Bound states of a tree with twelve attractive vertices and four leads

The wires are AB, FH of length 1; AD, BC, DE, HJ, IK, LM of length 2; EF, FG, HI, JL of length 3. Half-infinite leads start at C, E and J (two of them). A continuous ψ has the energy ∫ψ′² + Σαψ(vertex)², with α = −2 at A, B, C, F, G, J and L; α = −1 at D, E, I, K and M; α = 0 at H. Count the levels λ = −κ² below the continuum, and bound them.

Bounds on λ and κ are rounded outwards (lower ones down, upper ones up), and for the supersolution κ coth κℓ is rounded down and κ/sinh κℓ up. Percentages and factors come from the printed bounds, and are rounded up.

For given vertex values, named after the vertices, the least energy is approached with ψ linear on the wires and nearly constant on the leads:

−A²/2 − B²/2 − 3C²/2 − E²/6 − F²/3 − 5G²/3 + 11H²/6 − I²/6 − 7J²/6 − K²/2 − 7L²/6 − M²/2 − 2AB − AD − BC − DE − 2EF/3 − 2FG/3 − 2FH − 2HI/3 − HJ − IK − 2JL/3 − LM
= −(3/2)(C + B/3)² − (1/3)(B + 3A)² + (5/2)(A − D/5)² − (1/10)(D + 5E)² + (7/3)(E − F/7)² − (5/3)(G + F/5)² − (11/35)(F + 35H/11)² − (1/2)(K + I)² + (1/3)(I − H)² + (103/22)(H − 11J/103)² − (377/309)(J + 103L/377)² − (811/754)(L + 377M/811)² − (217/811)M².

With nine negative squares, there are exactly nine negative levels.

Cutting every wire at its midpoint lowers all levels, and forcing ψ = 0 at a vertex's neighbours raises the lowest. Either way, each attractive vertex is left at the centre of a star, whose κ solves one equation.

vertex | cut star | pinned star
A, B | κ[tanh(κ/2) + tanh(κ)] = 2, κ ≤ 1.362 | κ[coth(κ) + coth(2κ)] = 2, κ ≥ 0.742
C | κ[1 + tanh(κ)] = 2, κ ≤ 1.109 | κ[1 + coth(2κ)] = 2, κ ≥ 0.98
D | κ[2 tanh(κ)] = 1, κ ≤ 0.772 | unbound: Σ1/ℓ = 1 ≥ 1
E | κ[1 + tanh(κ) + tanh(3κ/2)] = 1, κ ≤ 0.484 | κ[1 + coth(2κ) + coth(3κ)] = 1, κ ≥ 0.136
F | κ[tanh(κ/2) + 2 tanh(3κ/2)] = 2, κ ≤ 0.915 | κ[coth(κ) + 2 coth(3κ)] = 2, κ ≥ 0.392
G | κ[tanh(3κ/2)] = 2, κ ≤ 2.01 | κ[coth(3κ)] = 2, κ ≥ 1.99
I | κ[tanh(κ) + tanh(3κ/2)] = 1, κ ≤ 0.714 | κ[coth(2κ) + coth(3κ)] = 1, κ ≥ 0.323
J | κ[2 + tanh(κ) + tanh(3κ/2)] = 2, κ ≤ 0.612 | κ[2 + coth(2κ) + coth(3κ)] = 2, κ ≥ 0.436
K, M | κ[tanh(κ)] = 1, κ ≤ 1.2 | κ[coth(2κ)] = 1, κ ≥ 0.957
L | κ[tanh(κ) + tanh(3κ/2)] = 2, κ ≤ 1.142 | κ[coth(2κ) + coth(3κ)] = 2, κ ≥ 0.977

So −4.05 ≤ λ₁ ≤ −3.96.

For given vertex values, the least energy plus κ²∫ψ² is a quadratic form. Its matrix Q has the diagonal α + κ×(leads) + Σκ coth κℓ and the off-diagonals −κ/sinh κℓ. At κ = 2.01, (κ coth κℓ, κ/sinh κℓ) is (2.083, 0.549) for ℓ = 1; (2.011, 0.073) for ℓ = 2; (2.010, 0.010) for ℓ = 3. Rounded down and applied to (1, 1, 1, 1, 1, 1, 20, 1, 1, 1, 1, 1, 1), Q gives

A: 2.094×1 − 0.549×1 − 0.073×1 = 1.472
B: 2.094×1 − 0.549×1 − 0.073×1 = 1.472
C: 2.021×1 − 0.073×1 = 1.948
D: 3.022×1 − 0.073×(1 + 1) = 2.876
E: 5.031×1 − 0.073×1 − 0.010×1 = 4.948
F: 4.103×1 − 0.010×(1 + 20) − 0.549×1 = 3.344
G: 0.010×20 − 0.010×1 = 0.19
H: 6.104×1 − 0.549×1 − 0.010×1 − 0.073×1 = 5.472
I: 3.021×1 − 0.010×1 − 0.073×1 = 2.938
J: 6.041×1 − 0.073×1 − 0.010×1 = 5.958
K: 1.011×1 − 0.073×1 = 0.938
L: 2.021×1 − 0.010×1 − 0.073×1 = 1.938
M: 1.011×1 − 0.073×1 = 0.938

Such a positive vector with no negative row (a supersolution) makes Q positive semidefinite, so λ₁ ≥ −4.0401. In general Q has one negative pivot for each level below −κ². Take the pivots from A to M.

At κ = 2 they are 2.08, 1.93, 2.00, 3.00, 5.00, 4.07, 4.5×10⁻⁷, 2.00, 3.00, 6.00, 1.00, 2.00, 0.999, and at 1.999 the negative one is G's −0.0010, so −4.0000 ≤ λ₁ ≤ −3.9960.
At κ = 1.294 they are 0.813, 0.089, 0.173, 0.237, 2.74, 2.09, −0.706, 3.83, 1.60, 3.18, 0.285, 0.603, 0.245, and at 1.293 the negative ones are D's −0.029 and G's −0.71, so −1.6745 ≤ λ₂ ≤ −1.6718.
At κ = 1.148 they are 0.576, −0.562, 0.417, 1.40, 2.43, 1.70, −0.853, 3.34, 1.32, 2.60, 0.130, 0.320, 0.0010, and at 1.147 the negative ones are B's −0.57, G's −0.85 and M's −0.0013, so −1.3180 ≤ λ₃ ≤ −1.3156.
At κ = 1.031 they are 0.396, −1.39, 0.147, 1.10, 2.07, 1.40, −0.971, 2.93, 1.10, 2.14, 0.00013, 0.096, −0.676, and at 1.03 the negative ones are B's −1.4, G's −0.97, K's −0.0010 and M's −0.69, so −1.0630 ≤ λ₄ ≤ −1.0609.
At κ = 0.967 they are 0.302, −2.14, 0.013, 0.175, 1.48, 1.23, −1.04, 2.68, 0.977, 1.88, −0.075, −0.025, 3.28, and at 0.966 the negative ones are B's −2.2, E's −4.6, G's −1.0, K's −0.076 and L's −0.027, so −0.9351 ≤ λ₅ ≤ −0.9331.
At κ = 0.663 they are −0.094, 9.11, −0.589, 0.553, 0.855, 0.479, −1.38, 0.881, 0.413, 0.600, −0.593, −0.604, 0.0011, and at 0.662 the negative ones are A's −0.095, C's −0.59, G's −1.4, K's −0.60, L's −0.61 and M's −0.00020, so −0.4396 ≤ λ₆ ≤ −0.4382.
At κ = 0.613 they are −0.149, 5.77, −0.685, 0.472, 0.658, 0.351, −1.47, 0.173, 0.143, −1.74, −0.455, −0.558, 0.0063, and at 0.612 the negative ones are A's −0.15, C's −0.69, G's −1.5, J's −2.7, K's −0.48, L's −0.58 and M's −0.0033, so −0.3758 ≤ λ₇ ≤ −0.3745.
At κ = 0.463 they are −0.294, 2.87, −0.968, 0.253, −0.125, 0.603, −1.58, 0.785, 0.083, −0.381, −1.30, −0.515, 0.0029, and at 0.462 the negative ones are A's −0.30, C's −0.97, E's −0.13, G's −1.6, J's −0.48, K's −1.3, L's −0.56 and M's −0.028, so −0.21437 ≤ λ₈ ≤ −0.21344.
At κ = 0.376 they are −0.362, 2.27, −1.12, 0.144, −1.01, 0.048, −3.08, −7.82, 0.064, −0.170, −3.56, −0.502, 0.0044, and at 0.375 the negative ones are A's −0.36, C's −1.1, E's −1.0, G's −3.2, H's −8.1, J's −0.17, K's −3.6, L's −0.51 and M's −0.0040, so −0.14138 ≤ λ₉ ≤ −0.14062.

Against those upper bounds, κ² of the deepest cut stars overstates the binding energies by at most 1.2%, 11%, 42%, 36%, 55%, a factor of 3.0, a factor of 3.3, a factor of 4.0 and a factor of 4.3, and the supersolution, with κ set just above the numerical ground state's, overstates the first by at most 1.2%.